Spectral gap of a quantum graph with 13 vertices and 16 wires

The wires are AB, AC, AD, BH, CI, CK, DE, DF, EG, FH, IM of length 1; BJ, EH, FG, GL, HI of length 3. The Hamiltonian is −d²/dx², with ψ continuous and outgoing slopes that add up to zero at each vertex, so λ₁ = 0. Bound the gap λ₂. How far does it fall when a wire is cut at its midpoint?

Bounds are rounded outwards (lower ones down, upper ones up). Percentages and ratios come from the printed bounds.

Cutting BJ, CK, GL or IM disconnects the graph, so rearrangement compares it only with an interval of the same length 26 (Nicaise): λ₂ ≥ π²/676 ≥ 0.0146.

From above, take ψ linear on each wire, with A = −2, B = −2, C = −3, D = 0, E = 2, F = 0, G = 4, H = −1, I = −3, J = −4, K = −3, L = 8, M = −3.

wire | ℓ | ∫ψ′² | ∫ψ | ∫ψ²
AB | 1 | 0 | −2 | 4
AC | 1 | 1 | −5/2 | 19/3
AD | 1 | 4 | −1 | 4/3
BH | 1 | 1 | −3/2 | 7/3
BJ | 3 | 4/3 | −9 | 28
CI | 1 | 0 | −3 | 9
CK | 1 | 0 | −3 | 9
DE | 1 | 4 | 1 | 4/3
DF | 1 | 0 | 0 | 0
EG | 1 | 4 | 3 | 28/3
EH | 3 | 3 | 3/2 | 3
FG | 3 | 16/3 | 6 | 16
FH | 1 | 1 | −1/2 | 1/3
GL | 3 | 16/3 | 18 | 112
HI | 3 | 4/3 | −6 | 13
IM | 1 | 0 | −3 | 9
all | 26 | 94/3 | −2 | 224

With its mean removed, λ₂ ≤ (94/3)/(224 − (−2)²/26) = 611/4365 ≤ 0.1400.

On all such functions, ∫ψ′² − 0.135∫ψ² has the diagonal (2.865, 2.108, 2.865, 2.865, 2.108, 2.108, 1.352, 2.307, 2.108, 0.1983, 0.955, 0.1983, 0.955) and the off-diagonals −1.0225 for ℓ = 1 and −0.4008 for ℓ = 3. Of its pivots 2.87, 1.74, 2.42, 2.34, 1.66, 1.54, 0.427, −1.32, 2.13, 0.203, 0.543, 0.069, 0.028, one is negative, so these functions' gap exceeds 0.135. The rest of a general ψ vanishes at the vertices, adds its energy without a cross term, and costs at least π²/9. By Cauchy–Schwarz, 1/λ₂ ≤ 1/0.135 + 9/π², so λ₂ ≥ 0.1202. Dividing the wires into equal elements, the same two arguments give:

length | nodes | lower | upper | width/upper | time
1 | 23 | 0.1259 | 0.1276 | 1.3% | 2 ms
1/2 | 49 | 0.12613 | 0.12654 | 0.32% | 3 ms
1/4 | 101 | 0.12618 | 0.12630 | 0.095% | 6 ms
1/8 | 205 | 0.126202 | 0.126228 | 0.021% | 40 ms

On a wire of length ℓ, a solution of energy k² is fixed by its end values, which allows an exact count. The number of levels below k² is Σ⌊kℓ/π⌋ plus the number of negative Gaussian pivots of the vertex matrix with diagonal Σ cot kℓ and off-diagonals −1/sin kℓ.

Here every kℓ is below π, so only the pivots count.

k | pivots, A to M | count
0.35525 | 8.09, 4.92, 6.85, 6.63, 4.70, 4.37, 1.21, −3.60, 6.05, 0.567, 1.54, 0.177, 0.00032 | 1
0.35526 | 8.09, 4.92, 6.85, 6.63, 4.70, 4.37, 1.21, −3.60, 6.05, 0.567, 1.54, 0.177, −0.00018 | 2

The count alone gives 0.1262025 ≤ λ₂ ≤ 0.1262097, and its lower bound is 8.6 times the first one.

A cut only removes a constraint, so it cannot raise λ₂. The same count is repeated for each wire that lies on a loop.

cut | trial ψ at its vertices | new λ₂ ≥ | new λ₂ ≤ | change of midpoint
FG | 0, 4 | 0.095897 | 0.095898 | −24%
EH | 2, −1 | 0.10791 | 0.10792 | −14%
AD | −2, 0 | 0.085165 | 0.085166 | −33%
DE | 0, 2 | 0.094981 | 0.094982 | −25%
EG | 2, 4 | 0.064748 | 0.064749 | −49%
HI | −1, −3 | 0.10028 | 0.10029 | −21%
AC | −2, −3 | 0.071049 | 0.071051 | −44%
BH | −2, −1 | 0.099403 | 0.099404 | −21%
FH | 0, −1 | 0.10278 | 0.10279 | −19%
AB | −2, −2 | 0.11648 | 0.11649 | −7.7%
CI | −3, −3 | 0.11018 | 0.11019 | −13%
DF | 0, 0 | 0.12577 | 0.12578 | −0.34%

Among these, the largest fall is 49%, for EG.